What an optimal T2′ certificate looks like

Example 1: LiS⁻ at 2.03 Å (singlet), in 6-31G

LiS⁻, with its nuclei 2.03 Å apart along z. We keep 8 electrons in 16 localized RHF/6-31G orbitals, and freeze 12 core electrons. Filled in Hartree–Fock: 1 = σ(Li–S), 2 = πx(Li–S), 3 = πy(Li–S), 4 = sp(S). Empty: 5 = sp(Li), 6 = σ*(Li–S), 7 = πx*(Li–S), 8 = πy*(Li–S). Outer (empty, and beyond the valence shells): 9–12 = s, px, py, pz on Li; 13–16 = s, px, py, pz on S.

H is the Hamiltonian in these orbitals, defined by its integrals rounded to doubles, and E₀ is its lowest singlet energy, in this finite basis and not the continuum. Energies are in millihartree, measured from the Hartree–Fock energy, rounded to −404.95884 hartree. Hartree–Fock means the solution that our iterations reach, which need not be the lowest. Bounds are proved, rounding errors included, and other numbers are only computed. The bounds are rounded outwards, and the windows between them come from the printed numbers. A solve can stop short of its optimum, usually by under 0.1 millihartree, so two solves of the same program can differ slightly.

A lower bound L comes from a semidefinite program that writes H − L as a sum of squares, plus terms that vanish at this electron number and spin. The P, Q and G conditions supply the squares O†O in which O is a sum of terms a_p a_q (P), of terms a†_p a†_q (Q), or of terms a†_p a_q and a constant (G). The T2′ condition supplies (C + u)†(C + u) + (C + v)(C + v)†, whose three-body parts cancel. Here C is a sum of cubic terms a†_p a_q a_r, and u and v are sums of single annihilators. We use the doublet part of T2′, in which C has spin ½ and is a sum of terms E_pq a_r, where E_pq = a†_p↑ a_q↑ + a†_p↓ a_q↓. The dual program minimizes the energy over one- and two-electron density matrices that give the vanishing terms a zero mean and no allowed square a negative one. No real state need have these relaxed density matrices. A square's mean is a quadratic form in its coefficients, so each condition says that this form's matrix has no negative eigenvalue. To write it, we normal-order the terms with respect to Hartree–Fock, and count distinct products of spin-orbital operators as orthonormal.

An upper bound comes from a trial state, for which we try two or more choices of orbitals and starting point, suggested by a rough solve with T2′, and keep the most promising. Apart from the bound, we compute the state's second-order perturbation correction, from a random sample of its terms if there are too many to sum. After the rough solve, each solve starts near the trial state's density matrices or from an earlier solution, so a relaxed value that hardly affects the lower bound can stay too close to the trial state's.

A selected-CI trial state of about 100,000 determinants in natural orbitals gives E₀ ≤ −80.26, and second-order perturbation theory would lower its energy by less than 0.01. P, Q and G give E₀ ≥ −93.88, so the window between the bounds is 13.62 wide. Adding T2′ gives E₀ ≥ −80.81, a window of 0.55.

Where the energy is. The pair energy of two occupied orbitals is the mean of the terms of H that move an electron from each into the empty orbitals.
pair (a selection) | in the trial state | relaxed, with P, Q and G | relaxed, with T2′ too
1,1: σ(Li–S), σ(Li–S) | −5.5 | −7.7 | −5.5
1,2: σ(Li–S), πx(Li–S) | −7.8 | −9.1 | −7.8
2,2: πx(Li–S), πx(Li–S) | −7.2 | −8.1 | −7.3
2,3: πx(Li–S), πy(Li–S) | −11.4 | −11.9 | −11.5
2,4: πx(Li–S), sp(S) | −9.0 | −10.1 | −9.0
4,4: sp(S), sp(S) | −6.2 | −8.2 | −6.2

Where the slack is. The certificate isn't unique, since a conserved quantity such as N̂ times an annihilator can be moved between C and u and v. We move all of those out of C, which makes its coefficients traceless. A block's weight is the sum of its squared coefficients, its rank counts its orthogonal squares that weigh over 1 millihartree, and its slack is the mean of its squares in the trial state. The slacks add up to the window, apart from rounding. A spin multiplet of squares counts once in the rank, and in full in the weight. With T2′, the ranks can depend on how many squares our solver starts with, and need not be what the optimum requires. With P, Q and G alone:
block | rank | weight | slack
singlet P | 80 | 7400 | 1.77
triplet P | 65 | 14000 | 2.45
singlet Q | 6 | 670 | 1.26
triplet Q | 0 | under 1 | 0.00
singlet G | 47 | 7300 | 5.81
triplet G | 36 | 3600 | 2.32
With T2′:
block | rank | weight | slack
singlet P | 55 | 5200 | 0.03
triplet P | 37 | 4800 | 0.01
singlet Q | 3 | 170 | 0.03
triplet Q | 0 | under 1 | 0.00
singlet G | 7 | 280 | 0.02
triplet G | 16 | 630 | 0.01
T2′ | 16 | 9600 | 0.44

Dressed annihilators. The Hartree–Fock state is annihilated by a_s if s is empty and by a†_s if s is filled. So call a_s the leading term of s, in u if s is empty and in v if it is filled. Let Z be the Gram matrix of the T2′ squares' coefficients, shared equally between the two spins, and let W be its block on the leading terms. Column s of Z W⁻¹ defines a square τ_s with the coefficient 1 on the leading term of s and 0 on the other leading terms. Here W is nearly singular, so in forming the τ_s we don't count the leading term of 5. With no repulsion, W could be f − μ on the empty orbitals and μ − f on the filled ones, for the Fock matrix f and a Fermi level μ. The table compares them, for the valence orbitals and one outer orbital of each type. It then gives, in thousandths, the trial state's mean of the leading term's square alone (n_s or 1 − n_s, for one spin), its mean of τ_s, and the mean of τ_s at the relaxed density matrices of P, Q and G, where a negative value is a violation. We start the solver with each W_ss near |f_ss − μ|. We stop it once the bound has settled, so a W_ss that hardly affects the bound can still be well off its optimal value.
orbital (a selection) | f_ss | W_ss | leading term alone | τ_s | τ_s, relaxed
1 σ(Li–S) | −441 | 320 | 19.1 | 0.27 | −3.2
2 πx(Li–S) | −54 | 21 | 32.2 | 0.69 | −0.7
3 πy(Li–S) | −54 | 21 | 32.2 | 0.69 | −0.7
4 sp(S) | −196 | 133 | 34.5 | 0.66 | −6.2
5 sp(Li) | 180 | 18 | 30.7 | – | –
6 σ*(Li–S) | 383 | 164 | 13.3 | 0.13 | −3.1
7 πx*(Li–S) | 279 | 92 | 26.3 | 0.23 | −4.1
8 πy*(Li–S) | 279 | 92 | 26.3 | 0.23 | −4.1
9 outer s(Li) | 460 | 259 | 1.1 | 0.03 | −0.2
10 outer px(Li) | 356 | 176 | 0.9 | 0.02 | 0.0
13 outer s(S) | 916 | 640 | 2.4 | 0.02 | −0.3
14 outer px(S) | 852 | 565 | 4.8 | 0.02 | −1.4

Off the diagonal:
orbitals (a selection) | f_st | W_st
1,4 (occupied) | −202 | 163
6,13 (empty) | 156 | 128
9,12 (empty) | 130 | 136
7,14 (empty) | 109 | 78
6,12 (empty) | −108 | −88

Double excitations. If the state has the amplitude t on the excitation i↑ j↓ → a↑ b↓, then to first order τ_a needs the term −t E_bj a_i and τ_i the term t E_jb a_a, in order to vanish on it. First-order perturbation theory with the diagonal of f gives t = −(ai|bj)/Δ, where Δ = f_aa + f_bb − f_ii − f_jj. The trial state's counterpart is ⟨a†_a↑ a†_b↓ a_j↓ a_i↑⟩.
i,j → a,b (a selection) | (ai|bj) | Δ | first-order t | trial state | coefficient in τ_a | in τ_i
1,1 → 6,6: σ(Li–S), σ(Li–S) → σ*(Li–S), σ*(Li–S) | 42 | 1648 | −0.025 | −0.032 | 0.017 | −0.038
1,2 → 6,14: σ(Li–S), πx(Li–S) → σ*(Li–S), outer px(S) | 33 | 1730 | −0.019 | −0.019 | 0.013 | −0.017
1,3 → 5,8: σ(Li–S), πy(Li–S) → sp(Li), πy*(Li–S) | 6 | 954 | −0.006 | −0.023 | – | −0.030
1,3 → 6,8: σ(Li–S), πy(Li–S) → σ*(Li–S), πy*(Li–S) | 31 | 1157 | −0.027 | −0.033 | 0.025 | −0.034
1,3 → 8,6: σ(Li–S), πy(Li–S) → πy*(Li–S), σ*(Li–S) | 8 | 1157 | −0.007 | −0.018 | 0.015 | −0.018
2,3 → 7,8: πx(Li–S), πy(Li–S) → πx*(Li–S), πy*(Li–S) | 36 | 666 | −0.054 | −0.057 | 0.071 | −0.066
2,3 → 14,15: πx(Li–S), πy(Li–S) → outer px(S), outer py(S) | 37 | 1812 | −0.020 | −0.020 | 0.023 | −0.013
2,4 → 14,16: πx(Li–S), sp(S) → outer px(S), outer pz(S) | 34 | 2044 | −0.017 | −0.018 | 0.021 | −0.014
3,3 → 6,6: πy(Li–S), πy(Li–S) → σ*(Li–S), σ*(Li–S) | 16 | 874 | −0.018 | −0.027 | 0.028 | −0.033
3,3 → 8,8: πy(Li–S), πy(Li–S) → πy*(Li–S), πy*(Li–S) | 45 | 666 | −0.068 | −0.076 | 0.090 | −0.085
3,3 → 15,15: πy(Li–S), πy(Li–S) → outer py(S), outer py(S) | 52 | 1812 | −0.029 | −0.029 | 0.033 | −0.014
3,4 → 8,6: πy(Li–S), sp(S) → πy*(Li–S), σ*(Li–S) | −5 | 912 | 0.005 | 0.016 | −0.016 | 0.010
4,1 → 5,6: sp(S), σ(Li–S) → sp(Li), σ*(Li–S) | −12 | 1200 | 0.010 | 0.021 | – | 0.025
4,3 → 5,8: sp(S), πy(Li–S) → sp(Li), πy*(Li–S) | −18 | 709 | 0.025 | 0.044 | – | 0.052
4,4 → 5,5: sp(S), sp(S) → sp(Li), sp(Li) | 12 | 752 | −0.016 | −0.036 | – | −0.031
4,4 → 13,16: sp(S), sp(S) → outer s(S), outer pz(S) | 32 | 2250 | −0.014 | −0.017 | 0.019 | −0.003
4,4 → 16,16: sp(S), sp(S) → outer pz(S), outer pz(S) | 53 | 2276 | −0.023 | −0.028 | 0.033 | −0.019

Other terms. These are the largest coefficients of E_pq a_r in some of the τ_s. Before each we give the integral (sr|pq), to which its product with a†_s contributes.

τ_3, led by πy(Li–S):
p,q,r | (sr|pq) | coefficient
1,3,4: σ(Li–S), πy(Li–S), sp(S) | 28 | −0.30
1,3,1: σ(Li–S), πy(Li–S), σ(Li–S) | 67 | −0.25
6,15,4: σ*(Li–S), outer py(S), sp(S) | 19 | −0.25
6,15,1: σ*(Li–S), outer py(S), σ(Li–S) | 35 | −0.22
13,15,4: outer s(S), outer py(S), sp(S) | 26 | −0.19
5,5,8: sp(Li), sp(Li), πy*(Li–S) | 14 | −0.19
13,15,1: outer s(S), outer py(S), σ(Li–S) | 38 | −0.17
15,14,2: outer py(S), outer px(S), πx(Li–S) | 15 | −0.17

τ_6, led by σ*(Li–S):
p,q,r | (sr|pq) | coefficient
1,1,1: σ(Li–S), σ(Li–S), σ(Li–S) | −90 | −0.09
1,4,1: σ(Li–S), sp(S), σ(Li–S) | −7 | 0.07
5,5,6: sp(Li), sp(Li), σ*(Li–S) | 168 | 0.07
8,3,6: πy*(Li–S), πy(Li–S), σ*(Li–S) | −24 | 0.07
7,2,6: πx*(Li–S), πx(Li–S), σ*(Li–S) | −24 | 0.07
13,5,6: outer s(S), sp(Li), σ*(Li–S) | −16 | 0.07
3,1,15: πy(Li–S), σ(Li–S), outer py(S) | 35 | 0.06
2,1,14: πx(Li–S), σ(Li–S), outer px(S) | 35 | 0.06

τ_14, led by outer px(S):
p,q,r | (sr|pq) | coefficient
14,2,2: outer px(S), πx(Li–S), πx(Li–S) | 52 | 0.03
7,2,7: πx*(Li–S), πx(Li–S), πx*(Li–S) | −32 | −0.03
1,1,2: σ(Li–S), σ(Li–S), πx(Li–S) | −79 | −0.03
8,3,7: πy*(Li–S), πy(Li–S), πx*(Li–S) | −26 | −0.02
14,2,7: outer px(S), πx(Li–S), πx*(Li–S) | −26 | −0.02
14,2,14: outer px(S), πx(Li–S), outer px(S) | −44 | 0.02
5,5,7: sp(Li), sp(Li), πx*(Li–S) | −11 | −0.02
15,3,2: outer py(S), πy(Li–S), πx(Li–S) | 37 | 0.02

τ_16, led by outer pz(S):
p,q,r | (sr|pq) | coefficient
1,1,1: σ(Li–S), σ(Li–S), σ(Li–S) | 66 | 0.05
4,4,4: sp(S), sp(S), sp(S) | −82 | −0.04
16,4,4: outer pz(S), sp(S), sp(S) | 53 | 0.03
12,16,16: outer pz(Li), outer pz(S), outer pz(S) | 19 | 0.03
16,4,16: outer pz(S), sp(S), outer pz(S) | −37 | 0.02
11,11,4: outer py(Li), outer py(Li), sp(S) | −7 | 0.02
10,10,4: outer px(Li), outer px(Li), sp(S) | −7 | 0.02
1,1,4: σ(Li–S), σ(Li–S), sp(S) | −64 | −0.02

How the squares rebuild H. The term a†_s↑ a†_p↓ a_q↓ a_r↑ has the coefficient (sr|pq) in H. The T2′ squares supply it through products of a cubic term with a single operator from u or v, which can carry any of the four indices, and through products of two cubic terms. Up to rounding, the parts in each row add up to the integral.
integral (a selection) | value | single s | single r | single p | single q | two cubic terms | P | Q and G
(1,2|1,7) | −20 | −5 | 0 | −9 | −2 | 0 | 0 | −4
(1,3|1,3) | 67 | 22 | 1 | 22 | 1 | 2 | 0 | 18
(1,3|6,15) | 35 | 20 | 0 | −1 | 14 | 3 | 0 | −2
(1,3|13,15) | 38 | 17 | 3 | 0 | 10 | 5 | 1 | 2
(1,4|2,7) | −21 | −9 | 0 | −1 | −6 | −4 | 0 | −1
(2,7|8,15) | −26 | −1 | −7 | −1 | −8 | −4 | −4 | −1
(2,7|14,7) | −32 | −3 | −2 | −6 | −6 | −10 | −3 | −2
(3,4|3,4) | 39 | 2 | 10 | 2 | 10 | 2 | 0 | 12
(3,15|3,15) | 52 | 0 | 20 | 0 | 20 | 1 | 4 | 6
(4,16|4,16) | 53 | 2 | 19 | 2 | 19 | 1 | 4 | 6
(5,12|5,12) | 34 | 0 | 2 | 0 | 2 | 4 | 26 | 0
(13,14|13,14) | 31 | −9 | 5 | −9 | 5 | 4 | 35 | 0

Example 2: sulfur difluoride, in 6-31G

The definitions and methods carry over from above, with every symbol now referring to this example.

Sulfur difluoride (F₂S, SMILES FSF, with its heavy atoms numbered from the left). Its nuclei are fixed at these points, in Å:
F1 0 −1.226 0.507
S 0 0 −0.571
F3 0 1.226 0.507
We keep 20 electrons in 24 localized RHF/6-31G orbitals, and freeze 14 core electrons. Filled in Hartree–Fock: 1 = s(F1), 2 = p(F1), 3 = px(F1), 4 = σ(F1–S), 5 = s(S), 6 = px(S), 7 = σ(S–F3), 8 = s(F3), 9 = p(F3), 10 = px(F3). Empty: 11 = σ*(F1–S), 12 = σ*(S–F3). Outer (empty, and beyond the valence shells): 13–16 = s, px, py, pz on F1; 17–20 = s, px, py, pz on S; 21–24 = s, px, py, pz on F3.

Energies are in millihartree, measured from the Hartree–Fock energy, rounded to −596.21070 hartree.

A selected-CI trial state of about 1 million determinants in localized orbitals gives E₀ ≤ −314.9, and second-order perturbation theory would lower its energy by 1.8. P, Q and G give E₀ ≥ −380.5, so the window between the bounds is 65.6 wide. Adding T2′ gives E₀ ≥ −318.7, a window of 3.8.

Where the energy is.
pair (a selection) | in the trial state | relaxed, with P, Q and G | relaxed, with T2′ too
2,3: p(F1), px(F1) | −16.3 | −17.0 | −16.5
4,4: σ(F1–S), σ(F1–S) | −21.0 | −24.2 | −21.1
5,5: s(S), s(S) | −10.2 | −14.9 | −10.4
7,9: σ(S–F3), p(F3) | −20.3 | −23.5 | −20.7
7,10: σ(S–F3), px(F3) | −16.5 | −17.6 | −16.7
8,9: s(F3), p(F3) | −12.5 | −16.1 | −12.7

Where the slack is. With P, Q and G alone:
block | rank | weight | slack
singlet P | 85 | 5000 | 3.87
triplet P | 63 | 22000 | 8.61
singlet Q | 41 | 4200 | 5.71
triplet Q | 17 | 2100 | 2.89
singlet G | 146 | 36000 | 33.88
triplet G | 93 | 12000 | 10.57
With T2′:
block | rank | weight | slack
singlet P | 28 | 1500 | 0.02
triplet P | 15 | 780 | 0.00
singlet Q | 7 | 640 | 0.05
triplet Q | 0 | under 1 | 0.00
singlet G | 15 | 2700 | 0.65
triplet G | 12 | 360 | 0.01
T2′ | 26 | 42000 | 2.97

Dressed annihilators.
orbital (a selection) | f_ss | W_ss | leading term alone | τ_s | τ_s, relaxed
1 s(F1) | −1348 | 873 | 6.6 | 0.15 | −3.7
2 p(F1) | −690 | 260 | 11.9 | 0.30 | −2.9
3 px(F1) | −689 | 227 | 7.8 | 0.16 | 2.2
4 σ(F1–S) | −1027 | 619 | 20.0 | 0.28 | −6.9
5 s(S) | −855 | 504 | 11.9 | 0.22 | −8.7
6 px(S) | −476 | 128 | 8.5 | 0.32 | 0.5
7 σ(S–F3) | −1027 | 619 | 20.0 | 0.28 | −6.9
8 s(F3) | −1348 | 873 | 6.6 | 0.15 | −3.7
9 p(F3) | −690 | 261 | 11.9 | 0.30 | −2.9
10 px(F3) | −689 | 227 | 7.8 | 0.16 | 2.2
11 σ*(F1–S) | 147 | 88 | 28.1 | 0.68 | −6.5
12 σ*(S–F3) | 147 | 88 | 28.1 | 0.68 | −6.5
13 outer s(F1) | 1933 | 1779 | 3.9 | 0.04 | −1.4
14 outer px(F1) | 1485 | 1337 | 7.5 | 0.06 | −1.6
17 outer s(S) | 418 | 402 | 3.1 | 0.08 | −0.6
18 outer px(S) | 472 | 477 | 4.9 | 0.08 | −1.1

Off the diagonal:
orbitals (a selection) | f_st | W_st
7,8 (occupied) | −404 | 351
4,5 (occupied) | −176 | 152
6,10 (occupied) | −79 | 73
4,7 (occupied) | −51 | 45
11,13 (empty) | −177 | −152
15,19 (empty) | −110 | −108
21,23 (empty) | −107 | −104
13,21 (empty) | 94 | 88

Double excitations.
i,j → a,b (a selection) | (ai|bj) | Δ | first-order t | trial state | coefficient in τ_a | in τ_i
2,2 → 15,15: p(F1), p(F1) → outer py(F1), outer py(F1) | 85 | 4562 | −0.019 | −0.021 | 0.022 | −0.015
2,2 → 16,16: p(F1), p(F1) → outer pz(F1), outer pz(F1) | 107 | 4504 | −0.024 | −0.026 | 0.028 | −0.019
4,2 → 11,12: σ(F1–S), p(F1) → σ*(F1–S), σ*(S–F3) | −44 | 2011 | 0.022 | 0.027 | −0.014 | 0.029
5,5 → 11,11: s(S), s(S) → σ*(F1–S), σ*(F1–S) | 65 | 2004 | −0.032 | −0.045 | 0.047 | −0.054
5,6 → 17,18: s(S), px(S) → outer s(S), outer px(S) | 40 | 2221 | −0.018 | −0.022 | 0.023 | −0.017
5,7 → 12,12: s(S), σ(S–F3) → σ*(S–F3), σ*(S–F3) | −16 | 2176 | 0.007 | 0.026 | −0.025 | 0.024
6,6 → 11,11: px(S), px(S) → σ*(F1–S), σ*(F1–S) | 25 | 1246 | −0.020 | −0.034 | 0.039 | −0.052
6,6 → 18,18: px(S), px(S) → outer px(S), outer px(S) | 59 | 1896 | −0.031 | −0.040 | 0.039 | −0.020
7,7 → 12,12: σ(S–F3), σ(S–F3) → σ*(S–F3), σ*(S–F3) | 158 | 2348 | −0.067 | −0.087 | 0.060 | −0.098
7,8 → 12,12: σ(S–F3), s(F3) → σ*(S–F3), σ*(S–F3) | −6 | 2669 | 0.002 | 0.021 | −0.024 | 0.028
7,10 → 12,22: σ(S–F3), px(F3) → σ*(S–F3), outer px(F3) | 105 | 3348 | −0.031 | −0.028 | 0.022 | −0.032
8,10 → 21,22: s(F3), px(F3) → outer s(F3), outer px(F3) | 123 | 5455 | −0.023 | −0.024 | 0.022 | −0.021
10,9 → 22,23: px(F3), p(F3) → outer px(F3), outer py(F3) | 91 | 4455 | −0.020 | −0.020 | 0.021 | −0.021
10,9 → 22,24: px(F3), p(F3) → outer px(F3), outer pz(F3) | −105 | 4426 | 0.024 | 0.023 | −0.024 | 0.024

Other terms.

τ_3, led by px(F1):
p,q,r | (sr|pq) | coefficient
3,3,3: px(F1), px(F1), px(F1) | 915 | −0.22
14,14,3: outer px(F1), outer px(F1), px(F1) | 750 | −0.16
1,3,1: s(F1), px(F1), s(F1) | 158 | −0.13
1,1,3: s(F1), s(F1), px(F1) | 863 | −0.11
14,13,1: outer px(F1), outer s(F1), s(F1) | 108 | −0.08
3,1,1: px(F1), s(F1), s(F1) | 158 | −0.07
13,14,1: outer s(F1), outer px(F1), s(F1) | 108 | −0.07
14,3,14: outer px(F1), px(F1), outer px(F1) | 180 | −0.07

τ_24, led by outer pz(F3):
p,q,r | (sr|pq) | coefficient
24,9,9: outer pz(F3), p(F3), p(F3) | 107 | 0.03
24,21,21: outer pz(F3), outer s(F3), outer s(F3) | 91 | 0.03
9,8,21: p(F3), s(F3), outer s(F3) | −81 | −0.02
22,10,9: outer px(F3), px(F3), p(F3) | −105 | −0.02
8,8,9: s(F3), s(F3), p(F3) | 166 | 0.02
9,9,9: p(F3), p(F3), p(F3) | 171 | 0.02
12,7,9: σ*(S–F3), σ(S–F3), p(F3) | −76 | −0.02
23,9,9: outer py(F3), p(F3), p(F3) | −77 | −0.02

How the squares rebuild H.
integral (a selection) | value | single s | single r | single p | single q | two cubic terms | P | Q and G
(1,2|1,2) | 152 | 34 | 11 | 34 | 11 | 0 | 0 | 63
(1,3|1,3) | 158 | 42 | 16 | 42 | 16 | 3 | 0 | 38
(1,3|1,14) | −46 | −10 | −3 | −8 | −25 | 1 | 0 | −2
(7,12|21,12) | −63 | −27 | −4 | −16 | −2 | −4 | 0 | −11
(8,9|8,24) | 34 | 8 | 2 | 7 | 17 | −1 | 0 | 1
(8,9|21,24) | −81 | −27 | −11 | −6 | −31 | −6 | 0 | 0
(8,10|21,22) | 108 | 35 | 14 | 9 | 37 | 13 | 0 | 0
(8,21|10,22) | 123 | 20 | 37 | 5 | 32 | −1 | 0 | 30
(10,22|10,22) | 180 | 10 | 61 | 10 | 61 | −4 | 0 | 41
(10,22|12,23) | 64 | 3 | 24 | 0 | 20 | 2 | 0 | 14
(21,22|21,22) | 92 | 9 | 29 | 9 | 29 | 13 | 3 | 0
(21,24|21,24) | 91 | 0 | 35 | 0 | 35 | 10 | 12 | 0

Example 3: sulfur dioxide with its O1–S–O3 angle at 105°, in 6-31G

The definitions and methods carry over from above, with every symbol now referring to this example.

Sulfur dioxide (O₂S, SMILES O=S=O, with its heavy atoms numbered from the left), with its O1–S–O3 angle set to 105°. Its nuclei are fixed at these points, in Å:
O1 0 −1.138 0.437
S 0 0 −0.437
O3 0 1.138 0.437
We keep 18 electrons in 24 localized RHF/6-31G orbitals, and freeze 14 core electrons. Filled in Hartree–Fock: 1 = sp(O1), 2 = p(O1), 3 = σ(O1–S), 4 = πx(O1–S), 5 = sp(S), 6 = σ(S–O3), 7 = πx(S–O3), 8 = sp(O3), 9 = p(O3). Empty: 10 = σ*(O1–S), 11 = πx*(O1–S–O3), 12 = σ*(S–O3). Outer (empty, and beyond the valence shells): 13–16 = s, px, py, pz on O1; 17–20 = s, px, py, pz on S; 21–24 = s, px, py, pz on O3.

Energies are in millihartree, measured from the Hartree–Fock energy, rounded to −546.89902 hartree.

A selected-CI trial state of about 1 million determinants in natural orbitals gives E₀ ≤ −353.8, and second-order perturbation theory would lower its energy by 4.2. P, Q and G give E₀ ≥ −447.1, so the window between the bounds is 93.3 wide. Adding T2′ gives E₀ ≥ −361.7, a window of 7.9.

Where the energy is.
pair (a selection) | in the trial state | relaxed, with P, Q and G | relaxed, with T2′ too
5,5: sp(S), sp(S) | −8.4 | −14.9 | −9.0
6,6: σ(S–O3), σ(S–O3) | −11.7 | −15.7 | −12.1
6,7: σ(S–O3), πx(S–O3) | −23.9 | −26.9 | −24.3
6,9: σ(S–O3), p(O3) | −15.0 | −18.4 | −15.5
7,7: πx(S–O3), πx(S–O3) | −21.9 | −25.9 | −22.1
7,8: πx(S–O3), sp(O3) | −13.8 | −17.1 | −14.2
7,9: πx(S–O3), p(O3) | −20.4 | −23.5 | −20.9
8,8: sp(O3), sp(O3) | −9.0 | −14.2 | −9.5
8,9: sp(O3), p(O3) | −12.5 | −16.3 | −13.0

Where the slack is. With P, Q and G alone:
block | rank | weight | slack
singlet P | 109 | 6600 | 6.80
triplet P | 77 | 20000 | 9.73
singlet Q | 35 | 3500 | 9.37
triplet Q | 12 | 1300 | 2.34
singlet G | 151 | 30000 | 49.50
triplet G | 89 | 11000 | 15.48
With T2′:
block | rank | weight | slack
singlet P | 43 | 2500 | 0.05
triplet P | 28 | 1600 | 0.01
singlet Q | 9 | 840 | 0.12
triplet Q | 0 | under 1 | 0.00
singlet G | 16 | 3100 | 1.48
triplet G | 9 | 94 | 0.00
T2′ | 24 | 35000 | 6.21

Dressed annihilators. Here W is nearly singular, so in forming the τ_s we don't count the leading term of 11.
orbital (a selection) | f_ss | W_ss | leading term alone | τ_s | τ_s, relaxed
1 sp(O1) | −956 | 464 | 9.1 | 0.43 | −6.0
2 p(O1) | −577 | 143 | 17.7 | 0.74 | −1.1
3 σ(O1–S) | −1207 | 743 | 13.9 | 0.34 | −4.6
4 πx(O1–S) | −587 | 208 | 43.1 | 1.47 | −17.5
5 sp(S) | −807 | 412 | 11.8 | 0.50 | −9.4
6 σ(S–O3) | −1207 | 743 | 13.9 | 0.34 | −4.6
7 πx(S–O3) | −587 | 208 | 43.1 | 1.47 | −17.5
8 sp(O3) | −956 | 464 | 9.2 | 0.43 | −6.0
9 p(O3) | −577 | 143 | 17.7 | 0.74 | −1.1
10 σ*(O1–S) | 371 | 327 | 25.9 | 0.57 | −14.0
11 πx*(O1–S–O3) | −2 | 25 | 77.0 | – | –
12 σ*(S–O3) | 371 | 327 | 25.9 | 0.57 | −14.0
13 outer s(O1) | 1606 | 1486 | 4.1 | 0.11 | −1.3
14 outer px(O1) | 1184 | 1050 | 5.1 | 0.14 | −2.1
17 outer s(S) | 363 | 383 | 4.2 | 0.19 | −0.9
18 outer px(S) | 409 | 438 | 1.9 | 0.14 | −1.2

Off the diagonal:
orbitals (a selection) | f_st | W_st
1,3 (occupied) | −352 | 295
5,6 (occupied) | −180 | 162
3,6 (occupied) | −103 | 91
4,7 (occupied) | −101 | 85
12,21 (empty) | 197 | 168
12,19 (empty) | −126 | −91
12,23 (empty) | −125 | −88
15,23 (empty) | 119 | 109

Double excitations.
i,j → a,b (a selection) | (ai|bj) | Δ | first-order t | trial state | coefficient in τ_a | in τ_i
1,1 → 13,13: sp(O1), sp(O1) → outer s(O1), outer s(O1) | 94 | 5124 | −0.018 | −0.021 | 0.020 | −0.016
1,4 → 13,14: sp(O1), πx(O1–S) → outer s(O1), outer px(O1) | 79 | 4333 | −0.018 | −0.017 | 0.019 | −0.010
2,1 → 16,13: p(O1), sp(O1) → outer pz(O1), outer s(O1) | 73 | 4354 | −0.017 | −0.017 | 0.018 | −0.013
2,3 → 12,10: p(O1), σ(O1–S) → σ*(S–O3), σ*(O1–S) | −53 | 2526 | 0.021 | 0.024 | −0.026 | 0.027
2,4 → 16,14: p(O1), πx(O1–S) → outer pz(O1), outer px(O1) | 70 | 3563 | −0.020 | −0.017 | 0.021 | −0.012
3,2 → 10,16: σ(O1–S), p(O1) → σ*(O1–S), outer pz(O1) | −68 | 3370 | 0.020 | 0.018 | −0.016 | 0.020
4,4 → 14,11: πx(O1–S), πx(O1–S) → outer px(O1), πx*(O1–S–O3) | −64 | 2356 | 0.027 | 0.022 | −0.029 | 0.036
4,7 → 11,11: πx(O1–S), πx(S–O3) → πx*(O1–S–O3), πx*(O1–S–O3) | −20 | 1170 | 0.017 | 0.057 | – | 0.048
5,5 → 10,10: sp(S), sp(S) → σ*(O1–S), σ*(O1–S) | 46 | 2356 | −0.020 | −0.027 | 0.031 | −0.032
5,5 → 11,11: sp(S), sp(S) → πx*(O1–S–O3), πx*(O1–S–O3) | 52 | 1610 | −0.032 | −0.034 | – | −0.052
5,5 → 17,17: sp(S), sp(S) → outer s(S), outer s(S) | 40 | 2340 | −0.017 | −0.021 | 0.022 | −0.018
6,6 → 12,12: σ(S–O3), σ(S–O3) → σ*(S–O3), σ*(S–O3) | 149 | 3156 | −0.047 | −0.051 | 0.047 | −0.060
6,7 → 12,11: σ(S–O3), πx(S–O3) → σ*(S–O3), πx*(O1–S–O3) | −105 | 2163 | 0.049 | 0.047 | −0.045 | 0.059
6,9 → 12,24: σ(S–O3), p(O3) → σ*(S–O3), outer pz(O3) | −68 | 3370 | 0.020 | 0.018 | −0.016 | 0.020
7,5 → 11,12: πx(S–O3), sp(S) → πx*(O1–S–O3), σ*(S–O3) | 19 | 1763 | −0.011 | −0.018 | – | −0.015
7,7 → 11,11: πx(S–O3), πx(S–O3) → πx*(O1–S–O3), πx*(O1–S–O3) | 125 | 1170 | −0.107 | −0.123 | – | −0.156
7,7 → 22,22: πx(S–O3), πx(S–O3) → outer px(O3), outer px(O3) | 101 | 3542 | −0.029 | −0.025 | 0.033 | −0.017
7,8 → 11,21: πx(S–O3), sp(O3) → πx*(O1–S–O3), outer s(O3) | −63 | 3147 | 0.020 | 0.017 | – | 0.025
8,8 → 21,21: sp(O3), sp(O3) → outer s(O3), outer s(O3) | 94 | 5124 | −0.018 | −0.021 | 0.020 | −0.016
9,4 → 10,11: p(O3), πx(O1–S) → σ*(O1–S), πx*(O1–S–O3) | 21 | 1533 | −0.014 | −0.021 | 0.022 | −0.028
9,7 → 10,11: p(O3), πx(S–O3) → σ*(O1–S), πx*(O1–S–O3) | −53 | 1533 | 0.035 | 0.034 | −0.042 | 0.045
9,9 → 23,23: p(O3), p(O3) → outer py(O3), outer py(O3) | 67 | 3612 | −0.019 | −0.019 | 0.021 | −0.014
9,9 → 23,24: p(O3), p(O3) → outer py(O3), outer pz(O3) | −61 | 3598 | 0.017 | 0.018 | −0.019 | 0.012
9,9 → 24,24: p(O3), p(O3) → outer pz(O3), outer pz(O3) | 91 | 3584 | −0.025 | −0.026 | 0.029 | −0.019

Other terms.

τ_7, led by πx(S–O3):
p,q,r | (sr|pq) | coefficient
8,8,11: sp(O3), sp(O3), πx*(O1–S–O3) | 208 | −0.31
9,9,11: p(O3), p(O3), πx*(O1–S–O3) | 171 | −0.23
22,22,11: outer px(O3), outer px(O3), πx*(O1–S–O3) | 156 | −0.22
21,21,11: outer s(O3), outer s(O3), πx*(O1–S–O3) | 121 | −0.20
8,11,8: sp(O3), πx*(O1–S–O3), sp(O3) | 58 | −0.19
24,24,11: outer pz(O3), outer pz(O3), πx*(O1–S–O3) | 134 | −0.19
23,23,11: outer py(O3), outer py(O3), πx*(O1–S–O3) | 132 | −0.19
8,7,8: sp(O3), πx(S–O3), sp(O3) | 88 | −0.19

τ_9, led by p(O3):
p,q,r | (sr|pq) | coefficient
9,9,9: p(O3), p(O3), p(O3) | 745 | −0.19
24,24,9: outer pz(O3), outer pz(O3), p(O3) | 592 | −0.18
23,23,9: outer py(O3), outer py(O3), p(O3) | 573 | −0.16
8,9,8: sp(O3), p(O3), sp(O3) | 121 | −0.15
8,8,9: sp(O3), sp(O3), p(O3) | 717 | −0.13
7,11,9: πx(S–O3), πx*(O1–S–O3), p(O3) | 171 | −0.10
21,21,9: outer s(O3), outer s(O3), p(O3) | 569 | −0.10
8,8,10: sp(O3), sp(O3), σ*(O1–S) | −112 | 0.09

τ_14, led by outer px(O1):
p,q,r | (sr|pq) | coefficient
14,4,4: outer px(O1), πx(O1–S), πx(O1–S) | 101 | 0.03
11,4,4: πx*(O1–S–O3), πx(O1–S), πx(O1–S) | −64 | −0.03
11,4,11: πx*(O1–S–O3), πx(O1–S), πx*(O1–S–O3) | −70 | −0.03
14,11,4: outer px(O1), πx*(O1–S–O3), πx(O1–S) | 68 | 0.02
14,4,11: outer px(O1), πx(O1–S), πx*(O1–S–O3) | 68 | 0.02
16,2,4: outer pz(O1), p(O1), πx(O1–S) | 70 | 0.02
14,4,14: outer px(O1), πx(O1–S), outer px(O1) | −106 | 0.02
10,3,4: σ*(O1–S), σ(O1–S), πx(O1–S) | −71 | −0.02

How the squares rebuild H.
integral (a selection) | value | single s | single r | single p | single q | two cubic terms | P | Q and G
(1,2|13,16) | 66 | 22 | 10 | 7 | 19 | 9 | 0 | 0
(1,4|1,11) | 58 | 22 | 0 | 23 | 2 | 5 | 0 | 6
(1,13|11,14) | 60 | 5 | 23 | 0 | 16 | 1 | 0 | 15
(3,10|3,10) | 149 | 38 | 20 | 38 | 20 | 4 | 0 | 30
(3,10|11,14) | −65 | −17 | −9 | 0 | −20 | −4 | 0 | −15
(4,11|4,11) | 125 | 30 | 3 | 30 | 3 | 36 | 0 | 22
(7,8|7,8) | 88 | 4 | 30 | 4 | 30 | −1 | 0 | 19
(7,8|21,22) | 71 | 23 | 10 | 33 | −3 | 8 | 0 | 0
(8,9|8,9) | 121 | 18 | 9 | 18 | 9 | 3 | 0 | 65
(13,14|13,14) | 73 | −1 | 18 | −1 | 18 | 10 | 30 | 1
(13,16|13,16) | 70 | 0 | 15 | 0 | 15 | 16 | 23 | 1